A particle in a convex hexagon

The vertices are A(0, 0), B(1, 0), C(6, 2), D(5, 3), E(1, 3) and F(0, 2). Bound the lowest eigenvalue λ of the continuum −∇² with hard walls.

Bounds are rounded outwards (lower ones down, upper ones up), and mean energies are rounded up. Gaps and errors come from the printed bounds.

Each side has a linear function d that vanishes on it, and a point's distance from it is d/|∇d|.

side | function | length | value at (2, 2) | length/distance
AB | d₁ = y | 1 | 2 | 1/2
BC | d₂ = 5y + 2 − 2x | √29 | 8 | 29/8
CD | d₃ = 8 − x − y | √2 | 4 | 1/2
DE | d₄ = 3 − y | 4 | 1 | 4
EF | d₅ = x + 2 − y | √2 | 2 | 1
FA | d₆ = x | 2 | 2 | 1

The area is S = 12, the perimeter P = 15.2136, and the last column adds up to Q = 10.625. As d₂ + 3d₄ + 2d₅ = 15, the inradius is R ≤ 15/(√29 + 3 + 2√2) ≤ 1.338. With j = 2.4048255… the first zero of J₀, the classical inequalities for convex regions give:

name | inequality | bound
Hersch | λ ≥ (π/2R)² | 1.378
Makai | λ ≥ (πP/4S)² | 0.9914
Faber–Krahn | λ ≥ πj²/S | 1.514
Pólya–Szegő | λ ≤ j²Q/2S | 2.561
Pólya | λ ≤ (πP/2S)² | 3.966

Next, |∇ψ|² = (1/2)(∂xψ − ∂yψ)² + (1/2)(∂xψ + ∂yψ)². The longest chords in these directions are (15/7)×(1, −1) (between E and (22/7, 6/7)) and 3×(1, 1) (between B and (4, 3)). On a chord t×v, the squared derivative along v costs at least π²/t², so λ ≥ π²(49/450 + 1/18) ≥ 1.623.

Barta's bound is the infimum of −∇²φ/φ for a positive φ. With φ = d₂ d₃^0.1 d₄^0.9 d₅^0.1 d₆^0.8 that ratio is

0.18/d₃² + 0.09/d₄² + 0.18/d₅² + 0.16/d₆² + 0.6/(d₂d₃) + 9/(d₂d₄) + 1.4/(d₂d₅) + 3.2/(d₂d₆) − 0.18/(d₃d₄) + 0.16/(d₃d₆) − 0.18/(d₄d₅) − 0.16/(d₅d₆).

Exact Bernstein coefficients on 14 triangles show it to be at least 1.36. At (1.4, 1.8), where d = (1.8, 8.2, 4.8, 1.2, 1.6, 1.4), it is 1.365. This bound is below Faber–Krahn's.

Crouzeix–Raviart elements prove λ₂ ≥ 3.63, so Temple's bound is mean − variance/(3.63 − mean). The trial states are d₁d₂d₃d₄d₅d₆ times a polynomial. The mean energy and variance below belong to the polynomial that is best for Temple, and Rayleigh's upper bound has its own.

degree | terms | mean | variance | Temple | Rayleigh | gap/Rayleigh | time
0 | 1 | 2.5734 | 2.218 | 0.474 | 2.5734 | 82% | 6 ms
1 | 3 | 2.320 | 1.2682 | 1.351 | 2.249 | 40% | 7 ms
2 | 6 | 2.631 | 0.836 | 1.794 | 2.211 | 19% | 9 ms
4 | 15 | 2.638 | 0.666 | 1.966 | 2.178 | 9.7% | 20 ms
6 | 28 | 2.632 | 0.585 | 2.045 | 2.170 | 5.8% | 30 ms
8 | 45 | 2.611 | 0.5485 | 2.072 | 2.1678 | 4.4% | 40 ms

Lehmann–Goerisch with 726 quintic finite-element functions gives 2.165952 ≤ λ ≤ 2.165959. Measured from the latter, Temple's error at degree 8 is about 51 times Rayleigh's. At B, with 158.2°, ψ grows as r^1.14, but these polynomials as r².